A lower bound on the ¹D energy of Ge²⁴⁺ from three moments of the distance between electrons

In Ge²⁴⁺, N = 8 electrons move around a fixed nucleus of charge Z = 32. In atomic units their nonrelativistic Hamiltonian is H = Σ h_i + Σ 1/r_ij, with h = −½∇² − Z/r and the second sum over the 28 pairs. We bound E, the lowest energy with total spin S = 0, orbital angular momentum L = 2 and even parity, in the continuum and not just in a basis set. H conserves those and the z components of S and L, so we fix them all. States and levels of H always mean those of this sector. Working is shown rounded, but the final bounds have been verified in interval arithmetic from the exact integrals. Bounds on E are rounded outwards, and the windows between them come from the printed numbers. Some other working uses unrounded values, so its last digits may not match, and a number printed as zero may only be small.

Shells and pairs
The levels of h are −Z²/2n², which is −512 for the K shell (1s) and −128 for the L shell (2s and 2p). Call everything orthogonal to them external, or X. There h ≥ −Z²/18 = −56.9. The lowest occupation of the shells is K²L⁶, with a one-electron energy of −(7/4)Z² = −1792. Its only ¹D term comes from the configuration 1s² 2s² 2p⁴.

The mean of any function of r₁₂ in a pair state is a combination of the direct and exchange radial integrals F^k and G^k of its k-th Legendre component. For Z = 1 these are:
integral | r₁₂ | 1/r₁₂ | 1/r₁₂²
F⁰(1s,1s) | 35/16 | 5/8 | 2/3
F⁰(1s,2s) | 1007/162 | 17/81 | 0.09007
G⁰(1s,2s) | −896/19683 | 16/729 | 512/10935
F⁰(1s,2p) | 2549/486 | 59/243 | 0.08833
G¹(1s,2p) | −896/2187 | 112/2187 | 256/3645
F⁰(2s,2s) | 2167/256 | 77/512 | 4/105
F⁰(2s,2p) | 2001/256 | 83/512 | 17/420
G¹(2s,2p) | −837/256 | 45/512 | 3/56
F⁰(2p,2p) | 1815/256 | 93/512 | 11/210
F²(2p,2p) | −165/256 | 45/512 | 2/21

They scale as 1/Z, Z and Z². Here are the pair states at Z = 32, with the mean number of pairs that the ¹D term has in each.
pair | number | integrals | ⟨r₁₂⟩ | ⟨1/r₁₂⟩ | ⟨1/r₁₂²⟩
1s² ¹S | 1 | F⁰ | 0.06836 | 20.00 | 682.7
1s2s ¹S | 1 | F⁰ + G⁰ | 0.1928 | 7.418 | 140.2
1s2s ³S | 3 | F⁰ − G⁰ | 0.1957 | 6.014 | 44.28
1s2p ¹P° | 2 | F⁰ + (1/3)G¹ | 0.1596 | 8.316 | 114.4
1s2p ³P° | 6 | F⁰ − (1/3)G¹ | 0.1682 | 7.223 | 66.48
2s² ¹S | 1 | F⁰ | 0.2645 | 4.812 | 39.01
2s2p ¹P° | 2 | F⁰ + (1/3)G¹ | 0.2102 | 6.125 | 59.73
2s2p ³P° | 6 | F⁰ − (1/3)G¹ | 0.2783 | 4.250 | 23.16
2p² ¹S | 1/3 | F⁰ + (2/5)F² | 0.2135 | 6.938 | 92.65
2p² ³P | 3 | F⁰ − (1/5)F² | 0.2256 | 5.250 | 34.13
2p² ¹D | 8/3 | F⁰ + (1/25)F² | 0.2208 | 5.925 | 57.54
The pairs 2s² ¹S and 2p² ¹S have the same symmetry. The element between them, −G¹(2s,2p)/√3, is 0.05899 for r₁₂ and −1.624 for 1/r₁₂.

The upper bound
Summed over the pairs, the repulsion is 20.00 + 7.418 + 3·6.014 + 2·8.316 + 6·7.223 + 4.812 + 2·6.125 + 6·4.250 + (1/3)·6.938 + 3·5.250 + (8/3)·5.925 = 181.9, so the hydrogenic state has the energy −1610.1. With Z − q in place of Z in its orbitals, it has −(7/4)(Z² − q²) + 5.683(Z − q). That is least at q = 1.62, and gives E ≤ −1614.7. Hydrogenic orbitals with the separate charges 31.6 for 1s, 30.1 for 2s and 28.7 for 2p, made orthogonal in order of n, give E ≤ −1617.3.

A first lower bound
Bazley's inequality says that 1/r₁₂ ≥ Π(Π r₁₂ Π)⁻¹Π for any projector Π on pair states. For each pair we may choose Π according to where the other electrons are, since that commutes with everything that acts on the pair. Take Π to project on the KK, KL or LL pair states, whichever makes the number of K electrons 2. The resulting Hamiltonian conserves the occupation of the shells. With two K electrons, each pair within the K and L shells keeps a repulsion of 1/⟨r₁₂⟩. The exception is 2s² ¹S with 2p² ¹S, whose 2 × 2 matrix has to be inverted. That gives them 4.029 and 4.991, with −1.113 between them. All other pairs keep nothing.

In K²L⁶ the repulsion kept is 14.63 + 5.186 + 3·5.111 + 2·6.264 + 6·5.946 + 4.029 + 2·4.757 + 6·3.593 + (1/3)·4.991 + 3·4.433 + (8/3)·4.530 = 145.5, which gives an energy of −1646.5. In K²L⁵X, the K and L electrons must have spin 1/2. Of such terms, 1s² 2s² 2p³ ²D° keeps the least repulsion, 14.63 + 5.186 + 3·5.111 + (3/2)·6.264 + (9/2)·5.946 + 4.029 + (3/2)·4.757 + (9/2)·3.593 + (3/2)·4.433 + (3/2)·4.530 = 112.1. In the same way, each other occupation that occurs in the sector has a floor under its energy.
occupation | one-electron energy ≥ | lowest term | repulsion kept | floor
K²L⁵X | −1720.9 | 1s² 2s² 2p³ ²D° | 112.1 | −1608.8
K²L⁴X² | −1649.8 | 1s² 2s² 2p² with 1s² 2p⁴ ³P | 83.2 | −1566.6
KL⁶X | −1336.9 | – | 0 | −1336.9
KL⁵X² | −1265.8 | – | 0 | −1265.8
L⁷X | −952.9 | – | 0 | −952.9
L⁶X² | −881.8 | – | 0 | −881.8
Of the remaining occupations that symmetry doesn't rule out, K²L³X³ has the lowest floor, −1519.8.
Every floor is higher, so E ≥ −1646.6.

Spending the spare energy
The other occupations have energy to spare, and we can trade it for more repulsion in the lowest one. Write V = 1/r₁₂, W = Π(Π r₁₂ Π)⁻¹Π and Q = 1 − Π. Bazley's inequality loses Δ = ΠVΠ − W. For any operator Y, expanding (1 − r₁₂Y)†V(1 − r₁₂Y) ≥ 0 gives V ≥ Y + Y† − Y†r₁₂Y. With Y = (1 − τ)W + τVΠ, that is V ≥ ΠVΠ − (1 − τ)²Δ + τ(QVΠ + ΠVQ). The last term takes the pair out of Π, and we remove it by completing a square with any κ > 0:
V ≥ ΠVΠ − (1 − τ)²Δ − τ²σ²/κ − κQ, where σ² = ΠV²Π − (ΠVΠ)².
The best τ is Δκ/(Δκ + σ²), which recovers τΔ. In return, a pair that is outside Π now attracts with strength κ. We use this only where the other electrons' shells are those of K²L⁶ less a pair in Π, with its own κ and τ for KK, KL and LL pairs, and keep Bazley's inequality elsewhere.

For example, 1s2p ³P° has Δ = 7.223 − 1/0.1682 = 1.28 and σ² = 66.48 − 7.223² = 14.3. For small κ a class of pairs recovers about κΔ²/σ². Summed over the pairs:
pairs | Δ | σ² | Δ²/σ²
KK | 5.37 | 283 | 0.10
KL | 16.7 | 286 | 0.98
LL | 14.3 | 182 | 1.1

Each other occupation pays for every pair whose removal leaves the same shells as removing a pair from K²L⁶. Its spare energy, the height of its floor above −1646.5, has to cover both that payment and the gain in the bound.
occupation | spare energy | payment
K²L⁵X | 37.7 | 2κ_KL + 5κ_LL
K²L⁴X² | 79.9 | κ_LL
KL⁶X | 309.6 | κ_KK + 6κ_KL
KL⁵X² | 380.7 | κ_KL
L⁷X | 693.6 | 7κ_KK
L⁶X² | 764.7 | κ_KK

The occupation with the least to spare for each payment is K²L⁵X. A unit of its spare energy buys at first 0.98/2 = 0.49 from KL pairs or 1.1/5 = 0.22 from LL pairs. It pays nothing for KK pairs, so only the other occupations limit κ_KK. We optimize the prices in several forms, to two digits, and note which occupation has the least left over.
form | κ_KK | κ_KL | κ_LL | least left over | gain
all equal | 4.3 | 4.3 | 4.3 | K²L⁵X | 7.4
only KK pairs | 98 | 0 | 0 | L⁷X | 3.5
only KK and KL pairs | 97 | 13 | 0 | K²L⁵X | 10.7
only KK and LL pairs | 97 | 0 | 5.9 | K²L⁵X | 8.0
all free | 97 | 10 | 1.2 | K²L⁵X | 10.9

The proof
KK pairs: σ²/κ is 283/97 = 2.91, so take τ = 0.65 ≈ 5.37/(5.37 + 2.91). The loss is 0.35²·5.37 + 0.65²·2.91 = 1.89.
KL pairs: σ²/κ is 286/10 = 28.6, so take τ = 0.37 ≈ 16.7/(16.7 + 28.6). The loss is 0.63²·16.7 + 0.37²·28.6 = 10.5.
LL pairs: σ²/κ is 182/1.2 = 151, so take τ = 0.09 ≈ 14.3/(14.3 + 151). The loss is 0.91²·14.3 + 0.09²·151 = 13.1.
So K²L⁶ keeps a repulsion of 181.9 − 25.5 = 156.4, for an energy of −1635.6. After paying, the lowest other floors are −1608.8 − 2·10 − 5·1.2 = −1634.8 for K²L⁵X, −952.9 − 7·97 = −1631.9 for L⁷X and −1566.6 − 1.2 = −1567.8 for K²L⁴X².

Result
−1635.7 ≤ E ≤ −1617.3. The window of 18.4 is 10% of the hydrogenic state's repulsion, where Bazley's inequality alone left 29.3.